Ground state of 19 particles with the Yukawa repulsion exp(−r)/r on a ring torus

19 identical classical particles lie on the torus (ρ − 2)² + z² = 1 (ρ is the distance from the z axis). Each of the 171 pairs adds v = exp(−r)/r, with r the straight-line distance. Enclose the lowest energy E₀ over all configurations.

Bounds are rounded outwards (lower ones down, upper ones up). Gaps come from the printed bounds, and shares of the gap are rounded so that they add up.

The tangent in r² at r = 4.36 gives v ≥ 0.010785 − 0.0004132r² (rounded outwards). All points lie in a ball of squared radius 9, so Σ_pairs r² ≤ 3249, and E₀ ≥ 0.50. A regular 19-gon at ρ = 3 has the distances 0.988, 1.948, 2.856, 3.685, 4.414, 5.023, 5.495, 5.816, 5.98. Unrounded, they give v = 0.377, 0.0732, 0.0201, 0.00681, 0.00274, 0.00131, 0.000748, 0.000512, 0.000423, so E₀ ≤ 9.18.

The best of 600 numerical descents (point group C1), with its particles grouped by place on the meridian, and with distances and energies from the unrounded positions:
particles | ρ | z | azimuths φ (°) | nearest r | Σv within
5 | 1.73 to 2.23 | 0.96 to 1 | 41 121 186 251 312 | 1.68 to 1.83 | 0.231
8 | 2.8 to 3 | −0.38 to 0.61 | 0 38 78 112 154 219 281 327 | 1.68 to 1.73 | 0.455
6 | 1.74 to 2.64 | −1 to −0.77 | 5 71 145 190 245 298 | 1.7 to 1.75 | 0.377
Pairs between rows add 1.245 (1 with 2), 0.619 (1 with 3), 1.406 (2 with 3). The total, verified and rounded up, gives E₀ ≤ 4.333.

Let K(x, x′) = Σ_m K_m(s, s′) cos m(φ − φ′), s being the place on the meridian. If each K_m is a positive semidefinite form in a few functions of s, then Σ_ij K, with i = j included, is a sum of squares. Subtracting it and sharing the one-body terms among the pairs gives E₀ ≥ 171 min [v − 2K(x, x′) + W(x) + W(x′)] with W = −K(x, x)/18. With functions adapted to the trial configuration above, a semidefinite program picks K at sampled positions, and the minimum is then bounded rigorously on small cells that cover all positions. Its dual, the relaxed optimum, is a pair distribution that no configuration need have. The table gives its (uncertified) particle count and mean z in zones cut midway between the rows above. Gaps are relative to 19a|v′(a)| = 5.45, with a = 1.71 the median nearest distance.
functions for m = 0, 1, … | relaxed optimum | lower bound | gap | seconds
4 2 1 1 | 2.59 at 0.98, 12.69 at 0.06, 3.72 at −0.93 | 2.63 | 31% | 5.3
4 3 3 2 1 | 1.72 at 0.94, 12.5 at 0.16, 4.78 at −0.77 | 3.402 | 17% | 6.0
6 5 5 3 3 2 1 1 | 4.31 at 0.97, 8.31 at 0.17, 6.38 at −0.88 | 4.219 | 2.1% | 8.1
10 7 7 7 5 4 3 3 2 1 1 | 4.48 at 0.99, 8.92 at 0.09, 5.6 at −0.93 | 4.292 | 0.75% | 13
12 11 11 9 9 7 6 5 5 4 3 2 2 1 1 | 4.57 at 0.99, 9.44 at 0.03, 4.99 at −0.97 | 4.301 | 0.59% | 19

Of the best kernel's gap of 0.032 (with shares from unrounded values), 31% is the trial's Σ_ij K, led by m = 3 (9%), m = 1 (7%) and m = 2 (7%). Passing from sampled positions to whole cells loses 10%, and the rest is pairs above the minimum.

In all, 4.301 ≤ E₀ ≤ 4.333, a gap of 0.59% against the tangent's 70%.